The lowest energy per electron in the attractive Hubbard model on the Kekulé honeycomb lattice

Spin-½ electrons move on an infinite two-dimensional lattice with sites A, B, C, D, E and F in each cell. Each cell's bonds, with the far end's cell offset in brackets, are of two types:
  α (in hexagons): A–B, A–F, B–C, C–D, D–E, E–F, with t = 1
  β (between hexagons): A–D(1,0), B–E(0,1), F–C(1,−1), with t = 0.7
Each site has three bonds.

  H = −Σ_bonds t T_ij + Σ_sites U d_i,

with T_ij = Σ_σ (c†_iσ c_jσ + h.c.), n_i = n_i↑ + n_i↓ and d_i = n_i↑ n_i↓. Here U = −4. What is the least x = x_c for which H + xN ≥ 0 at every electron number N? Then −x_c is the infimum of the energy per electron.

Bounds are rounded outwards (lower ones down, upper ones up), and Lanczos's values of Δ up; a tiny safety margin can shift even round values. Percentages come from the printed bounds.

A lower bound on x_c. A pair of energy Δ shows that x_c ≥ −Δ/2. At wave vector k the one-electron levels solve ε⁶ − 7.47ε⁴ + (12.6603 − 3.78 cos k₁ − 3.78 cos k₂ − 3.78 cos(k₁ − k₂))ε² − 6.959649 + 3.2802 cos k₁ + 3.2802 cos k₂ − 0.98 cos(k₁ + k₂) + 3.2802 cos(k₁ − k₂) − 0.98 cos(2k₁ − k₂) − 0.98 cos(k₁ − 2k₂) = 0. Apply c†_A↑ c†_A↓ + c†_B↑ c†_B↓ + c†_C↑ c†_C↓ + c†_D↑ c†_D↓ + c†_E↑ c†_E↓ + c†_F↑ c†_F↓, summed over the cells R with phase exp(ik·R) at k = (0, 0), to the empty lattice. Lanczos's recursion from this state has the diagonal elements −4, 0, 0, 0, 0 and squared couplings 9.96, 528/83, ≈9.9743, ≈4.8886. Numbers marked ≈ are rounded from exact fractions, which the later steps use. Two vectors give Δ = −2 − √(4 + 9.96) ≤ −5.7363, and further ones −6.0110, −6.1185 and −6.1407.
A larger basis has every configuration, up to translation, that H reaches in a few steps from a pair within one site. With 114 of them, the lowest Δ is about −6.119 at k = (0, 0), −6.045 at (0, π/2), −5.896 at (0, π), −6.022 at (π/3, −π/3), −5.851 at (2π/3, −2π/3), −5.992 at (2π/3, 2π/3) and −5.917 at (π, π/2). At k = (0, 0) the proved bounds are:
steps | configurations | x_c is at least
1 | 24 | 2.8681
2 | 60 | 3.0059
3 | 114 | 3.0593
4 | 186 | 3.0714
6 | 384 | 3.0774
9 | 816 | 3.0780
One electron at k = (0, 0) has energy at most −2.7000, so x_c ≥ 2.7, which is no better.

An upper bound. Spread the terms of one cell of H + xN over equivalent places in a cluster operator h, or in several (I, II, …). The whole is then a positive sum of symmetric copies of these, so if the empty state is lowest in each, it is an exact ground state. The table has the least x for which this was proved, with each type of term's total shared equally and with the shares optimized. In equal sharing, each of several clusters counts once for every symmetric copy that it has per cell. All sites are equivalent. Sites are named by position, so B10 is site B of cell (1,0).
row | sites | bonds | equal weights | optimized | excess over 3.078 | seconds
(a) | A00 B00; A00 D10 | 1α; 1β | 4.163 | 3.880 | 26% | <0.1
(b) | A00 B00 E01 | 1α 1β | 4.269 | 3.617 | 18% | <0.1
(c) | A00 B00 C00 E01 | 2α 1β | 4.067 | 3.464 | 13% | <0.1
(d) | A00 B00 C00 D00 E01 | 3α 1β | 3.948 | 3.388 | 10% | 0.2
(e) | A00 B00 E01 F01 C10 D10 | 3α 3β | 3.475 | 3.475 | 13% | 0.1
(f) | A00 B00 C00 D01 E01 F01 | 4α 1β | 4.215 | 3.343 | 8.6% | 0.2
(g) | A00 B00 C00 D00 E00 F00 E01 | 6α 1β | 3.980 | 3.330 | 8.2% | 1
(h) | A00 B00 C00 D00 D01 E01 F01 | 5α 1β | 4.402 | 3.301 | 7.2% | 1

Row (a), with sites numbered from 1 as listed, has bonds α 12 in I and β 12 in II. At x = 3.88, take
  h on I = −6 T_12 − 17.778(d_1 + d_2)/2 + 17.244(n_1 + n_2)/2.
  h on II = −2.1 T_12 − 6.222(d_1 + d_2)/2 + 6.036(n_1 + n_2)/2.
With 1, 2, … electrons the lowest levels are all positive: about 2.62, 0.003, 10.98, 16.71 on I; 0.92, 0.002, 3.84, 5.85 on II. So x_c ≤ 3.88.

Row (b) has bonds α 12, β 23. At x = 3.62, take
  h = −6 T_12 − 2.1 T_23 − 8.319 d_1 − 16.935 d_2 + 1.254 d_3 + 7.885 n_1 + 13.324 n_2 + 0.511 n_3.
The levels are all positive: about 0.007, 0.01, 1.18, 2.99, 14.67, 19.44. So x_c ≤ 3.62. The table's 3.617 has a separate certificate, not shown, with less rounded coefficients.

Row (d) has bonds α 12 23 34, β 25. At x = 3.39, take
  h = −2.159 T_12 − 3.054 T_23 − 0.787 T_34 − 2.1 T_25 − 2.199 d_1 − 14.325 d_2 − 5.827 d_3 + 0.481 d_4 − 2.13 d_5 + 2.202 n_1 + 10.912 n_2 + 4.918 n_3 + 0.179 n_4 + 2.129 n_5.
The levels are all positive: about 0.003, 0.006, 0.19, 0.69, 2.13, 2.59, 4.78, 5.78, 13.96, 16.68. So x_c ≤ 3.39. The table's 3.388 has a separate certificate.

Row (f) has bonds α 12 23 45 56, β 25. At x = 3.35, take
  h = −6(T_12 + T_23 + T_45 + T_56)/4 − 2.1 T_25 − 4.869(d_1 + d_3 + d_4 + d_6)/4 − 19.131(d_2 + d_5)/2 + 5.604(n_1 + n_3 + n_4 + n_6)/4 + 14.496(n_2 + n_5)/2.
The levels are all positive: about 0.44, 0.01, 0.62, 0.63, 1.68, 1.97, 3.04, 3.34, 6.85, 8.40, 14.09, 16.20. So x_c ≤ 3.35. The table's 3.343 has a separate certificate.

Row (h) is best, and equal weights reach only 3.475. Result: 3.078 ≤ x_c ≤ 3.301. So no larger complex can lie more than 0.223 per electron below the best of the trial states. The upper bound comes from row (h), by a separate certificate that is not shown.